Charge transfer with four strictly correlated electrons on 8 sites of a square lattice

A finite lattice model has four electrons, at most one per site. The sites are A (0,0), B (1,0), C (2,0), D (0,1), E (1,1), F (2,1), G (1,2), H (2,2):

  A B C
  D E F
    G H

The Coulomb pair energy 60/r is rounded to w = 60, 42, 30, 27, 21 at squared distances r² = 1, 2, 4, 5, 8. For 0 ≤ x ≤ 0.9 the mean occupations are ρ = A 0.4, B 0.5, C 1 − x, D 0.1 + x, E 0.5, F 0.6, G 0.9 − x, H x. A plan is a mixture of configurations (lists of occupied sites) with these means, and V(x) is the least mean repulsion of any plan.

The pair energies are
   B  C  D  E  F  G  H
A 60 30 60 42 27 27 21
B    60 42 60 42 30 27
C       27 42 60 27 30
D          60 30 42 27
E             60 60 42
F                42 60
G                   60

Lower bounds. For a potential u on the sites, let c be the least of repulsion minus summed u over the 70 configurations. Averaging over a plan gives V(x) ≥ c + Σ u_i ρ_i(x), a line of slope u_D + u_H − u_C − u_G. Each u below is optimal at the stated x, and a configuration that attains c is in brackets.
1. At x = 0, u = (3, 54, 54, 21, 72, 54, 21, 0) has c = 261 − 183 = 78 (ACEF) and Σuρ = 171.6 − 54x, so V ≥ 249.6 − 54x.
2. At x = 0.9, u = (24, 27, 0, 45, 72, 45, 18, 18) has c = 207 − 114 = 93 (ACEH) and Σuρ = 106.8 + 45x, so V ≥ 199.8 + 45x.
3. Lines 1 and 2 cross at x ≈ 0.50, where u = (6, 9, 6, 27, 54, 51, 0, 0) has c = 207 − 66 = 141 (ACEH) and Σuρ = 73.2 + 21x, so V ≥ 214.2 + 21x.
4. Lines 1 and 3 cross at x ≈ 0.47, where u = (0, 51, 51, 18, 81, 84, 30, 30) has c = 261 − 216 = 45 (ACEF) and Σuρ = 196.2 − 33x, so V ≥ 241.2 − 33x.

Upper bounds. At both ends, and wherever the highest line changes, a plan attains it:
x = 0: 0.5 BCFG + 0.4 ACEG + 0.1 CDEF costs 0.5·261 + 0.4·228 + 0.1·279 = 249.6.
Lines 1 and 4, x = 8.4/21 = 0.4: 0.4 ACEH + 0.4 BDFG + 0.1 BCFG + 0.1 CDEF costs 0.4·207 + 0.4·228 + 0.1·261 + 0.1·279 = 228.
Lines 4 and 3, x = 27/54 = 0.5: 0.4 ACEH + 0.4 BDFG + 0.1 BDFH + 0.1 CDEF costs 0.4·207 + 0.4·228 + 0.1·228 + 0.1·279 = 224.7.
Lines 3 and 2, x = 14.4/24 = 0.6: 0.3 ACEH + 0.3 BDFG + 0.2 BDFH + 0.1 ADEF + 0.1 CDEH costs 0.3·207 + 0.3·228 + 0.2·228 + 0.1·279 + 0.1·228 = 226.8.
x = 0.9: 0.5 BDFH + 0.3 ADEH + 0.1 ADEF + 0.1 CDEH costs 0.5·228 + 0.3·252 + 0.1·279 + 0.1·228 = 240.3.
Mixing neighbouring plans attains it in between, so V is exact throughout. Its greatest sag below its end-to-end chord is 19.73, and relative to that the largest gap was 12% with 2 lines and 7.7% with 3.

At a kink two potentials are optimal, so their difference stops a combination of counts n from fluctuating:
x | slope | in every optimal plan
0.4 | −54 → −33 | 11n(FH) + 4n(EG) = 15
0.5 | −33 → 21 | 13n(D) + 12n(A) + n(E) − n(F) − 4n(B) − 5n(C) = 8, and also n(AD) = 1
0.6 | 21 → 45 | n(CF) = 1
For any bias b between −33 and 21, V(x) − bx is least at x = 0.5.